Blume–Capel model on the NbO net, with J₁, J₂, J₃, h and D

The infinite NbO net consists of the integer points (x, y, z) with one or two odd coordinates, with metric R² = x² + y² + z². Each site has a spin S = 0 or ±1, and H = Σ J SᵢSⱼ + Σ D Sᵢ² − Σ h Sᵢ, counting each pair once, with couplings labelled by symmetry class.

class | R² | example | pairs per site
1 | 1 | (1,0,0) to (1,1,0) | 2
2 | 2 | (1,0,0) to (0,1,0) | 4
3 | 3 | (1,1,0) to (0,0,1) | 4

Bound the ground-state energy per site, E₀, for (J₁, J₂, J₃, h, D) = (6, 1, 3, 44, 13), (−4, 2, 1, 2, 3), (6, 5, 6, 96, 7) and (3, 1, 1, 20, 1).

With spatial averages M = ⟨S⟩, Q = ⟨S²⟩ and C = ⟨SᵢSⱼ⟩, the energy per site is E = 2J₁C₁ + 4J₂C₂ + 4J₃C₃ − hM + DQ. An inequality that holds in every state of a small cluster can be averaged over all the cluster's symmetry images. That makes it a linear constraint on these moments in any configuration, periodic or not. Below, a, b, c, … are the values on a cluster's sites, in order, and brackets give the classes of their pairs. Each step adds a constraint that the last optimum violates, and minimizes E again. The steps were picked from a wider search, with the final certificate known.

For (6, 1, 3, 44, 13), E = −44M + 13Q + 12C₁ + 4C₂ + 12C₃. Term by term, E ≥ −72 at the moments (M, Q, C₁, C₂, C₃) = (1, 0, −1, −1, −1).
On the site a (1,0,0), the integer N = a has ⟨N⟩ = M and ⟨N²⟩ = Q, so N(N−1) ≥ 0 gives L₁ = −M + Q ≥ 0. It was −1 at the last optimum; now linear programming gives E ≥ −59 at (1, 1, −1, −1, −1).
On (1,1,0), (0,0,1) [in class 3], (a+b−1)(a+b−2) ≥ 0 gives L₂ = 1 − 3M + Q + C₃ ≥ 0. It was −2; now E ≥ −35 at (1, 1, −1, −1, 1).
On (1,0,0), (1,1,0) [in class 1], (a+b)(a+b−1) ≥ 0 gives L₃ = −M + Q + C₁ ≥ 0. It was −1; now E ≥ −77/3 at (1/3, 1, −2/3, −1, −1).
On (1,0,0), (0,1,0) [in class 2], (a+b)(a+b−1) ≥ 0 gives L₄ = −M + Q + C₂ ≥ 0. It was −1/3; now E ≥ −73/3 at (1/3, 1, −2/3, −2/3, −1).
On the sites of L₂, (a+b)(a+b−1) ≥ 0 gives L₅ = −M + Q + C₃ ≥ 0. It was −1/3; now E ≥ −23 at (1/2, 1, −1/2, −1/2, −1/2).
On the sites of L₃, −a − b + ab ≥ −1 in all 3² states, so L₆ = 1 − 2M + C₁ ≥ 0. It was −1/2; now E ≥ −17 at (1/2, 1, 0, −1/2, −1/2).
On the sites of L₂, −a − b + ab ≥ −1 in all 3² states, so L₇ = 1 − 2M + C₃ ≥ 0. It was −1/2; now E ≥ −31/2 at (1/2, 1/2, 0, 0, 0).
On the right triangle a (1,0,0), b (1,1,0), c (0,0,1) [ab in class 1; ac in 2; bc in 3], (a+b+c−1)(a+b+c−2) ≥ 0 gives L₈ = 2 − 9M + 3Q + 2C₁ + 2C₂ + 2C₃ ≥ 0. It was −1; now E ≥ −27/2 at (1/2, 1/2, 0, 1/2, 0).
The certificate is E + 27/2 = (1/2)L₁ + (13/2)L₅ + 8L₆ + (3/2)L₇ + 2L₈, in which no term is negative. From above, a search of periodic cells suggests S = +1 where x + y + z ≡ 0 mod 2; otherwise S = 0 (6-site cell). Per cell SᵢSⱼ sums to 0 over 12, 12 over 24 and 0 over 24 pairs, which matches the optimum, so E₀ = −27/2.
Relative to the ordering energy (a uniformly random configuration’s energy minus this one’s), 26/3 + 27/2 = 133/6, the gap went 264%, 205%, 97%, 55%, 49%, 43%, 16%, 9.0%, 0, and dropping one constraint reopens it to 6.8% (L₆), 2.3% (L₇) or 9.0% (L₈). Dropping just L₁ or L₅ costs nothing. For general couplings the multipliers are (h + D − 4J₁ − 8J₂ − 8J₃)/2 on L₁, (4J₁ − 4J₂ + 8J₃ − h + D)/2 on L₅, 2J₁ − 4J₂ on L₆, (h − 4J₁ − 4J₂ − D)/2 on L₇ and 2J₂ on L₈. Varying h alone, the proof holds for 43 ≤ h ≤ 57.

For (−4, 2, 1, 2, 3), E = −2M + 3Q − 8C₁ + 8C₂ + 4C₃. With L₁ to L₈, E ≥ −18 at (−1, 0, 1, −1, −1).
On the sites of L₂, (a+b)(a+b+1) ≥ 0 gives L₉ = M + Q + C₃ ≥ 0. It was −2; now E ≥ −17 at (0, 1, 1, −1, −1).
On (1,0,0), (0,1,0), (1,1,0) [ac, bc in 1; ab in 2], (a+b−c)(a+b−c−1) ≥ 0 gives L₁₀ = −M + 3Q − 4C₁ + 2C₂ ≥ 0. It was −3; now E ≥ −11 at (0, 1, 1/4, −1, −1).
On (1,0,0), (0,1,0), (0,0,1) [all pairs in class 2], (a+b+c)(a+b+c−1) ≥ 0 gives L₁₁ = −M + Q + 2C₂ ≥ 0. It was −1; now E ≥ −9 at (0, 1, 1/2, −1/2, −1).
On the sites of L₁₀, ab − ac − bc ≥ −1 in all 3³ states, so L₁₂ = 1 − 2C₁ + C₂ ≥ 0. It was −1/2; now E ≥ −7 at (0, 1, 1/4, −1/2, −1).
On the sites of L₁₁, ab + ac + bc ≥ −1 in all 3³ states, so L₁₃ = 1 + 3C₂ ≥ 0. It was −1/2; now E ≥ −19/3 at (0, 1, 1/3, −1/3, −1).
The certificate is E + 19/3 = (5/2)L₅ + (1/2)L₉ + 4L₁₂ + (4/3)L₁₃ + (1 + C₃). Take S = −1 where z ≡ 0 mod 2; otherwise S = +1 (6-site cell). Per cell SᵢSⱼ sums to 4 over 12, −8 over 24 and −24 over 24 pairs, which matches the optimum, so E₀ = −19/3.
Relative to the ordering energy, 2 + 19/3 = 25/3, the gap went 140%, 128%, 56%, 32%, 8.0%, 0, and dropping one constraint reopens it to 3.0% (L₅), 6.0% (L₉), 24% (L₁₂) or 8.0% (L₁₃). The simpler choice of S = 0 everywhere has moments (0, 0, 0, 0, 0), so the certificate's nonzero terms are L₁₂ = 1, L₁₃ = 1 and 1 + C₃ = 1, and it lies 4·1 + (4/3)·1 + 1 = 19/3 above the lower bound.

For (6, 5, 6, 96, 7), E = −96M + 7Q + 12C₁ + 20C₂ + 24C₃. With L₁ to L₁₃, E ≥ −49 at (5/7, 1, 3/7, −1/7, 3/7).
On the sites of L₄, −a − b + ab ≥ −1 in all 3² states, so L₁₄ = 1 − 2M + C₂ ≥ 0. It was −4/7; now E ≥ −131/3 at (1/3, 1, −1/3, −1/3, −1/3).
On a (1,0,0), b (0,1,0), c (1,1,0), d (0,0,1), e (1,0,1) [ac, ae, bc, de in 1; ab, ad, bd, ce in 2; be, cd in 3], N = a+b+c+d+e has ⟨N⟩ = 5M and ⟨N²⟩ = 5Q + 8C₁ + 8C₂ + 4C₃, so (N−3)(N−4) ≥ 0 gives L₁₅ = 12 − 35M + 5Q + 8C₁ + 8C₂ + 4C₃ ≥ 0. It was −4/3; now E ≥ −125/3 at (1/3, 1, −1/6, −1/3, −1/3).
On the octahedron a (1,0,0), b (0,1,0), c (1,1,0), d (0,0,1), e (1,0,1), f (0,1,1) [ac, ae, bc, bf, de, df in 1; ab, ad, bd, ce, cf, ef in 2; af, be, cd in 3], N = a+b+c+d+e+f has ⟨N⟩ = 6M and ⟨N²⟩ = 6Q + 12C₁ + 12C₂ + 6C₃, so (N−3)(N−4) ≥ 0 gives L₁₆ = 2 − 7M + Q + 2C₁ + 2C₂ + C₃ ≥ 0. It was −2/3; now E ≥ −116/3 at (2/3, 2/3, 1/2, 1/3, 1/3).
The certificate is E + 116/3 = (5/6)L₁ + 18L₇ + 8L₁₄ + (1/6)L₁₅ + (16/3)L₁₆. Take S = 0 at (0,0,1), (1,0,1); otherwise S = +1, with periods (2,0,0), (0,2,0), (0,0,2) (6-site cell). Per cell SᵢSⱼ sums to 6 over 12, 8 over 24 and 8 over 24 pairs, which matches the optimum, so E₀ = −116/3.
Relative to the ordering energy, 14/3 + 116/3 = 130/3, the gap went 24%, 12%, 6.9%, 0, and dropping one constraint reopens it to 19% (L₇), 3.8% (L₁₄), 0.19% (L₁₅) or 6.9% (L₁₆). Dropping just L₁ costs nothing. For general couplings the multipliers are (8J₂ + 8J₃ + 7D − 6J₁ − h)/6 on L₁, 4J₃ − J₁ on L₇, 4J₂ − 2J₁ on L₁₄, (h − 8J₂ − 8J₃ − D)/6 on L₁₅ and (3J₁ + 16J₂ + 16J₃ − 2h + 2D)/3 on L₁₆. Varying J₂ alone, the proof holds for 35/8 ≤ J₂ ≤ 41/8.

For (3, 1, 1, 20, 1), E = −20M + Q + 6C₁ + 4C₂ + 4C₃. With L₁ to L₁₆, E ≥ −9 at (0, 1, −1, 0, −1).
On the sites of L₁₆, N = a+b+c+d+e+f has ⟨N⟩ = 6M and ⟨N²⟩ = 6Q + 12C₁ + 12C₂ + 6C₃, so (N−2)(N−3) ≥ 0 gives L₁₇ = 1 − 5M + Q + 2C₁ + 2C₂ + C₃ ≥ 0. It was −1; now E ≥ −8 at (1/2, 1, 0, 1/4, 0).
On the octahedron a (1,0,0), b (0,1,0), c (1,1,0), d (0,0,1), e (1,0,1), f (0,1,1), add these lines, whose means follow the arrows:
  −3(a + b + c + d + e + f) → −18M
  ac + ae + bc + bf + de + df → 6C₁
  ab + ad + bd + ce + cf + ef → 6C₂
  af + be + cd → 3C₃
Over 3⁶ states the least sum is −7, so L₁₈ = 7 − 18M + 6C₁ + 6C₂ + 3C₃ ≥ 0. It was −1/2; now E ≥ −47/6 at (1/2, 5/6, 0, 1/3, 0).
The certificate is E + 47/6 = 2L₆ + 2L₇ + (1/2)L₁₆ + (1/2)L₁₇ + (1/3)L₁₈. Take S = −1 at (1,0,0); S = 0 at (0,1,0); otherwise S = +1, with periods (2,0,0), (0,2,0), (0,0,2) (6-site cell). Per cell SᵢSⱼ sums to 0 over 12, 8 over 24 and 0 over 24 pairs, which matches the optimum, so E₀ = −47/6.
Relative to the ordering energy, 2/3 + 47/6 = 17/2, the gap went 14%, 2.0%, 0, and dropping one constraint reopens it to 14% (L₆), 9.8% (L₇), 0.98% (L₁₆), 2.0% (L₁₇) or 2.0% (L₁₈). As C₂ = 1/3 − L₆ − (1/2)L₇ + (1/6)L₁₈, any configuration within ε of E₀ has 1/3 − (1/2)ε ≤ C₂ ≤ 1/3 + (1/2)ε.

The searches whose results were kept took 0.4 s.